37 particles with the Coulomb repulsion 1/r in a periodic 2D cell

37 identical classical particles lie in a periodic cell of area 37, which is a square. They and their images interact by v(r) = 1/r, in a uniform neutralizing background. Enclose e₀, the least value of the energy per particle e.

Bounds, including those on the frustration, are rounded outwards (lower ones down, upper ones up) after allowing for numerical error, which can move even a round value. Gaps come from the printed bounds.

The edges are 6.083, 6.083, and the wave exp(2πik·x) with indices (n₁ n₂) has k² = q/37, where q = n₁² + n₂². Take Ewald's split v = s + w with s = erfc(√π r)/r, and let a hat denote the Fourier transform. Then e = b + ½ Σ s(r) + ½ Σ m ŵ(k). The first sum is over a particle's partners and images, averaged over particles, and the second over k ≠ 0, with m = |Σ exp(2πik·x)|²/1369. The constant is b = [−ŝ(0) − w(0)]/2 = −2. Both sums are nonnegative, so e₀ ≥ −2.0001.

A Bravais lattice fits if its reciprocal basis has integer indices with determinant ±37. The best found are:
basis | q | first three r (partners) | ½ Σ s | ½ Σ m ŵ | e, at most
(1 6) (6 −1) | 37, 37 | 1 (4), 1.414 (4), 2 (4) | 0.024934 | 0.024934 | −1.95013
(5 3) (4 −5) | 34, 41 | 0.959 (2), 1.053 (2), 1.325 (2) | 0.02565 | 0.02565 | −1.9487
(5 −2) (1 7) | 29, 50 | 0.885 (2), 1.162 (2), 1.284 (2) | 0.03402 | 0.03402 | −1.9319
(1 5) (7 −2) | 26, 53 | 0.838 (2), 1.197 (2), 1.405 (2) | 0.0452 | 0.0452 | −1.9096
The best of 304 numerical descents is lower by 0.00512. A particle's nearest partners average 2.59 at 0.97–1.05, 0.22 at 1.06–1.07, 0.65 at 1.08–1.09, 2 at 1.10–1.16, 0.11 at 1.20 and 0.11 at 1.23, and its verified energy gives e₀ ≤ −1.95525.

Following Delsarte and Yudin, move a function g(x) = Σ g_k cos(2πk·x)/37 from the first sum to the second. Both stay nonnegative if g lies below s summed over images and g_k ≥ −ŵ(k), and the bound rises by [g₀ − g(0)]/2. Linear programs find g, and Taylor bounds on boxes prove the inequality. Gaps are relative to the 0.0448 between b and the upper bound. Unused waves have g_k = 0, so their ½ Σ m ŵ is dropped, which is listed for the best trial on the same scale. The relaxed (dual) optimum can give an unused wave an impossible m ≤ −0.002, and the first with k² < 5.5 is named.
q up to | waves | lower bound | gap | dropped | violated | seconds
10 | 36 | −1.9972 | 94% | 50% | m(3 2) = −0.55 | 0.07
20 | 68 | −1.9853 | 67% | 49% | m(4 3) = −0.26 | 0.1
41 | 136 | −1.9751 | 44% | 9.5% | m(5 5) = −0.0047 | 0.3
82 | 260 | −1.96022 | 11% | under 0.1% | m(7 6) = −0.040 | 0.3
122 | 384 | −1.95962 | 9.8% | under 0.1% | m(9 7) = −0.13 | 0.7
185 | 592 | −1.95955 | 9.6% | under 0.1% | m(14 1) = −0.085 | 0.6
So −1.95955 ≤ e₀ ≤ −1.95525.

Some waves of the best certificate, with m averaged over those related by symmetry (uncertified; 0 means zero within the solvers' tolerance):
indices | number | q | k | ŵ | ŵ + g_k | m, relaxed | m, trial
(1 0) | 4 | 1 | 0.164 | 4.14 | 4.18 | 0 | 4×10⁻⁶
(1 1) | 4 | 2 | 0.232 | 2.41 | 2.44 | 0 | 4×10⁻⁵
(2 0) | 4 | 4 | 0.329 | 1.25 | 1.26 | 0 | 7×10⁻⁸
(4 3) | 8 | 25 | 0.822 | 0.0479 | 0.0258 | 0 | 0.0049
(5 0) | 4 | 25 | 0.822 | 0.0479 | 0.0264 | 0 | 4×10⁻⁶
(5 1) | 8 | 26 | 0.838 | 0.0425 | 0.0218 | 0 | 1×10⁻⁵
(5 2) | 8 | 29 | 0.885 | 0.0299 | 0.0115 | 0 | 0.0041
(4 4) | 4 | 32 | 0.930 | 0.0212 | 0.00514 | 0 | 0.014
(5 3) | 8 | 34 | 0.959 | 0.0170 | 0.0028 | 0 | 0.041
(6 0) | 4 | 36 | 0.986 | 0.0136 | 0.00012 | 0 | 0.0033
(6 1) | 8 | 37 | 1.000 | 0.0122 | 0 | 0.022 | 0.031
(6 2) | 8 | 40 | 1.040 | 0.00880 | 0 | 0.19 | 0.11
(5 4) | 8 | 41 | 1.053 | 0.00791 | 0 | 0.24 | 0.25
(6 3) | 8 | 45 | 1.103 | 0.00517 | 0 | 0.13 | 0.091
(7 0) | 4 | 49 | 1.151 | 0.00341 | 0 | 0.21 | 0.089
(5 5) | 4 | 50 | 1.162 | 0.00307 | 0 | 0.0053 | 0.00049
(7 1) | 8 | 50 | 1.162 | 0.00307 | 0 | 0.077 | 0.091
(6 4) | 8 | 52 | 1.185 | 0.00250 | 0.00045 | 0 | 0.0018
(7 2) | 8 | 53 | 1.197 | 0.00226 | 0.00051 | 0 | 0.061
(7 3) | 8 | 58 | 1.252 | 0.00136 | 0.0013 | 0 | 0.00033
Over all waves, and from unrounded values, the trial's ½ Σ (ŵ + g_k) m is 55% of the gap, with 12% from (4 3), and its pairs' s − g is the rest.

The infinite triangular crystal has e = −1.960516. This cell provably frustrates it, by between 0.00096 and 0.0053 per particle.